Critical couplings of the triangular well, from Birman–Schwinger traces

In the continuum in three dimensions, H = −∇² − g v(r) (ħ = 1, mass ½), with v(r) = 1 − r for r < 1 and v = 0 beyond. Bound states with ℓ = 3 appear at couplings g₁ < g₂ < …. Bound the first two from the sums Tₙ = Σⱼ gⱼ⁻ⁿ, then repeat for ℓ = 4 and for ℓ = 5.

Bounds are rounded outwards (lower ones down, upper ones up). Percentages come from the printed numbers.

At zero energy the radial function is r³f, with f″ + 8f′/r = −g v f and f(0) = 1. It joins 1/r⁴ at r = 1 when the Jost function D(g) = f(1) + f′(1)/7 vanishes. In f = Σ(−g)ⁿfₙ, with f₀ = 1, the step from v fₙ to fₙ₊₁ turns r^p into r^(p+2)/((p + 2)(p + 9)). With D = Σ(−g)ⁿdₙ, so that dₙ₊₁ = ∫₀¹ r v fₙ dr/7:

v f₀ = 1 − r
f₁ = r²/18 − r³/30
d₁ = 1/14 − 1/21 = 1/42 ≈ 0.02380952
v f₁ = r²/18 − 4r³/45 + r⁴/30
f₂ = r⁴/792 − r⁵/675 + r⁶/2340
d₂ = 1/504 − 4/1575 + 1/1260 = 1/4200 ≈ 0.0002380952
v f₂ = r⁴/792 − 163r⁵/59400 + 67r⁶/35100 − r⁷/2340
f₃ = r⁶/61776 − 163r⁷/5821200 + 67r⁸/4212000 − r⁹/336960
d₃ = 1/33264 − 163/2910600 + 67/1965600 − 1/147420 = 619/454053600 ≈ 1.363275×10⁻⁶
d₄ ≈ 5.118443×10⁻⁹, d₅ ≈ 1.363670×10⁻¹¹, d₆ ≈ 2.717492×10⁻¹⁴

Decimals are shown rounded, and later steps use unrounded values. D is the determinant Π(1 − g/gⱼ) of a positive kernel, so T₁ = d₁, T₂ = d₁T₁ − 2d₂, and so on by Newton's identities:

T₂ = 1/1764 − 1/2100 = 1/11025 ≈ 0.00009070295
T₃ = 1/463050 − 1/176400 + 619/151351200 = 41/70630560 ≈ 5.804853×10⁻⁷
T₄ = 41/2966483520 − 1/46305000 + 619/19070251200 − 9761/476756280000 ≈ 4.210297×10⁻⁹
T₅ ≈ 3.200328×10⁻¹¹, T₆ ≈ 2.482682×10⁻¹³

Positivity means Tₙ^(−1/n) < g₁ < Tₙ₋₁/Tₙ. By Bonferroni's inequalities, the first zero of D cut off at order n is a lower bound for odd n and an upper one for even n. A validated node count gives 126.525 < g₁ < 126.526, and brackets give each printed bound's relative error, from the middle of that interval.

n | Tₙ^(−1/n) | Tₙ₋₁/Tₙ | zero at order n
1 | 42 (67%) | none | 42 (67%)
2 | 105 (17%) | 263 (108%) | none
3 | 119.8 (5.3%) | 157 (24%) | 73 (42%)
4 | 124.1 (1.9%) | 138 (9.1%) | none
5 | 125.59 (0.74%) | 131.6 (4.0%) | 103 (19%)
6 | 126.13 (0.31%) | 129.0 (2.0%) | none

Four traces also define a 2×2 Ritz problem, (T₁ − gT₂)(T₃ − gT₄) = (T₂ − gT₃)², or g² − 1059.440g + 124524.7 = 0. Its roots G₁ ≈ 134.652 and G₂ ≈ 924.79 give g₁ ≤ 134.7, 1.4 times closer than T₃/T₄, and g₂ ≤ 925. Taking G₂⁻⁴ ≈ 1.37×10⁻¹² out of T₄ raises that trace's bound from 124.142 to g₁ ≥ 124.152, which removes 0.42% of its error. Taking G₁⁻³ ≈ 4.0960×10⁻⁷ out of T₃ gives g₂ ≥ 180, which is 27% below the node count's g₂ ≈ 248.00.

For ℓ = 4, the divisor is (p + 2)(p + 11) and D = f(1) + f′(1)/9:
v f₀ = 1 − r
f₁ = r²/22 − r³/36
d₁ = 1/18 − 1/27 = 1/54 ≈ 0.01851852
v f₁ = r²/22 − 29r³/396 + r⁴/36
f₂ = r⁴/1144 − 29r⁵/27720 + r⁶/3240
d₂ = 1/792 − 29/17820 + 1/1944 = 2/13365 ≈ 0.0001496446
v f₂ = r⁴/1144 − 173r⁵/90090 + 169r⁶/124740 − r⁷/3240
f₃ = r⁶/102960 − 173r⁷/10090080 + 169r⁸/16964640 − r⁹/524880
d₃ = 1/61776 − 173/5675670 + 169/8981280 − 1/262440 = 1049/1471133664 ≈ 7.130555×10⁻⁷
d₄ ≈ 2.279913×10⁻⁹
T₂ = 1/2916 − 4/13365 = 7/160380 ≈ 0.00004364634
T₃ = 7/8660520 − 1/360855 + 1049/490377888 = 3889/22067004960 ≈ 1.762360×10⁻⁷
T₄ ≈ 3.26362905×10⁻⁹ − 6.53143882×10⁻⁹ + 1.320473211×10⁻⁸ − 9.11965060×10⁻⁹ ≈ 8.172717×10⁻¹⁰
Then g² − 1613.817g + 294597.6 = 0, so 187.0 ≤ g₁ ≤ 210 and, from T₃, 245 ≤ g₂ ≤ 1404.

For ℓ = 5, the divisor is (p + 2)(p + 13) and D = f(1) + f′(1)/11:
v f₀ = 1 − r
f₁ = r²/26 − r³/42
d₁ = 1/22 − 1/33 = 1/66 ≈ 0.01515152
v f₁ = r²/26 − 17r³/273 + r⁴/42
f₂ = r⁴/1560 − 17r⁵/21840 + r⁶/4284
d₂ = 1/1144 − 17/15015 + 1/2772 = 37/360360 ≈ 0.0001026751
v f₂ = r⁴/1560 − 31r⁵/21840 + 161r⁶/159120 − r⁷/4284
f₃ = r⁶/159120 − 31r⁷/2751840 + 161r⁸/24186240 − r⁹/771120
d₃ = 1/102960 − 31/1681680 + 161/14002560 − 1/424116 = 47/112275072 ≈ 4.186147×10⁻⁷
d₄ ≈ 1.164340×10⁻⁹
T₂ = 1/4356 − 37/180180 = 4/165165 ≈ 0.00002421821
T₃ = 2/5450445 − 37/23783760 + 47/37425024 = 619/9224575360 ≈ 6.710336×10⁻⁸
T₄ ≈ 1.01671757×10⁻⁹ − 2.48660679×10⁻⁹ + 6.34264757×10⁻⁹ − 4.65736162×10⁻⁹ ≈ 2.153967×10⁻¹⁰
Then g² − 2295.856g + 602801.3 = 0, so 261 ≤ g₁ ≤ 303 and, from T₄, 319 ≤ g₂ ≤ 1994.

In these two cases node counts give g₁ ≈ 192.81 and 272.46, and g₂ ≈ 338.33 and 441.89, so g₂/g₁ goes from 1.96 to 1.75 and 1.62. Bargmann's 1/T₁ now falls short of g₁ by 72% and 76%, and T₂^(−1/2) by 21% and 25%. These intervals don't order the second ℓ = 3 level and the first ℓ = 5 level, which the node count puts at g ≈ 248.00 and 272.46.